The vertical singlet–triplet gap of 2-azabutadiene, by partitioning

2-Azabutadiene, C₃H₅N, is the planar all-trans zigzag CH₂–N–CH–CH₂, numbered 1 to 4 in that order. Its chain bonds lie in the yz plane at ±30° to +y, with the even atoms towards +z, and all its angles are 120°. It has C1–N2 = 1.27, N2–C3 = 1.39, C3–C4 = 1.34 and C–H = 1.09 Å. Ĥ is the Coulomb Hamiltonian of 4 π electrons (26 more are frozen) in 4 orbitals: π₁² π₂² of Hartree–Fock (RHF) in cc-pVDZ, and the 2 virtual π combinations closest to the STO-3G space. Its rounded integrals define a finite-basis problem, not the continuum one. Energies are in mEh, with totals counted from E(RHF) = −170.925 Eh. The Fock levels are π₁ −501 (45% on N2), π₂ −339 (42% on C4), π₃ 204 (40% on C1) and π₄ 364 (37% on C3). Percentages are uncertified weights of orbitals on atoms and, below, of vectors in excitations i → a of the RHF determinant (only the largest are listed). The active orbitals are then relaxed to minimize the mean energy of the two states below (CASSCF), and keep their names.

Bound G = E(triplet) − E(singlet) between the lowest states of each spin in these orbitals (labels in Cs), from growing sets of perturbatively selected configurations. Bounds are rounded outwards. Widths are taken from the printed bounds; other table entries, intermediate steps and diagnostics use unrounded values.

As an exception, the bounds on G come from the printed bounds on the two energies. The Ritz bound U is rounded up.

Each set starts from the heaviest configuration in its spin's lowest state, as found by an untimed diagonalization. The kept configurations give a Ritz bound U, with residual r. Replacing Ĥ's block among the others by anything smaller gives a lower bound, as a small Schur complement. Two choices are a flat floor q, and a scaled diagonal U + κ(D − U), with D each configuration's mean energy. The best q and κ are found from that whole block, and proved by Cholesky factorizations. For small r, the scaled bound is usually about U − e₂/κ, where e₂ = Σr²/(D − U) is the second-order correction.

The singlet (20 ¹A′ states) starts from RHF's occupations. Its largest second-order terms are 14.4 (π₁ π₂ → π₃ π₄), 11.8 (π₂² → π₃²) and 7.21 (π₁² → π₃²). With a residual norm of 194.19 and q = 213, the flat bound is 107.82 − √(105.18² + 194.19²) ≈ −113.1.
kept | ms | U | ‖r‖ | q | flat bound | e₂ | κ | scaled bound | state that limits κ
1 | 2 | 2.7 | 194 | 213 | −113.1 | 49.3 | 0.35 | −98.6 | 27% π₂² → π₃²
2 | 2 | −8.9 | 189 | 283 | −107.1 | 42.4 | 0.48 | −87.4 | 27% π₁ π₂ → π₃ π₄
4 | 2 | −29.2 | 155 | 286 | −98.9 | 26.6 | 0.68 | −67.8 | 17% π₂² → π₄²
5 | 1 | −37.8 | 117 | 287 | −77.8 | 16.3 | 0.71 | −60.5 | 36% π₂² → π₃ π₄
7 | 0.9 | −47.0 | 89.0 | 288 | −72.5 | 8.38 | 0.76 | −58.7 | 30% π₂² → π₃ π₄
9 | 0.8 | −52.6 | 64.2 | 292 | −66.2 | 3.87 | 0.79 | −58.0 | 33% π₂ → π₃
With 7 kept, the scaled bound is 1.8 under the uncertified −56.888, and the flat one 16. Plain U − e₂ is no bound: with 1 kept it gives −46.6, above that −56.888.

The triplet (15 ³A′ states) starts from π₂ → π₃. Its largest second-order terms are 33.7 (π₁ → π₄), 16.4 (π₂ → π₄) and 7.56 (π₁ π₂ → π₃²). With a residual norm of 170.21 and q = 152, the flat bound is 151.12 − √(0.88² + 170.21²) ≈ −19.1.
kept | ms | U | ‖r‖ | q | flat bound | e₂ | κ | scaled bound | state that limits κ
1 | 0.9 | 150.3 | 170 | 152 | −19.1 | 84.3 | 0.01 | −17.7 | 51% π₁ → π₃
2 | 1 | 119.9 | 150 | 155 | −14.4 | 48.7 | 0.16 | 10.0 | 47% π₁ → π₃
3 | 1 | 107.6 | 143 | 254 | 19.4 | 27.9 | 0.48 | 57.0 | 31% π₁ π₂ → π₃²
4 | 1 | 97.9 | 125 | 255 | 26.4 | 20.3 | 0.49 | 59.7 | 30% π₁ π₂ → π₃²
5 | 1 | 86.9 | 74.9 | 255 | 57.3 | 10.1 | 0.51 | 66.9 | 30% π₁ π₂ → π₃²
7 | 1 | 82.3 | 64.7 | 432 | 69.6 | 6.38 | 0.67 | 72.1 | 45% π₂² → π₃ π₄
With 5 kept, the scaled bound is 7.0 under the uncertified 73.947, and the flat one 17. Plain U − e₂ is no bound: with 3 kept it gives 79.7, above that 73.947.

Row by row, with the better lower bound, G lies in [−20.4, 248.9], [18.9, 207.3], [86.2, 175.4], [97.5, 158.4], [113.9, 145.6] and [124.7, 140.3]. The last is [3.39, 3.82] eV, with a width of 12% of the uncertified |G| = 130.8 mEh. In this space the singlet is lower, as row 2 is the first to show.

Varying C3–C4, with new orbitals and about 45% kept:
C3–C4 | singlet | energy | triplet | energy | G
1.20 Å | ¹A′, 92% RHF's occupations | [−26.1, −21.7] | ³A′, 78% π₂ → π₃ | [132.0, 138.3] | [153.7, 164.4]
1.34 Å | ¹A′, 91% RHF's occupations | [−58.0, −52.6] | ³A′, 82% π₂ → π₃ | [72.1, 82.3] | [124.7, 140.3]
1.50 Å | ¹A′, 87% RHF's occupations | [−39.0, −33.5] | ³A′, 84% π₂ → π₃ | [53.3, 61.6] | [86.8, 100.6]
1.60 Å | ¹A′, 85% RHF's occupations | [−14.1, −8.8] | ³A′, 86% π₂ → π₃ | [47.7, 69.0] | [56.5, 83.1]

So G falls at each step from 1.20 Å to 1.60 Å.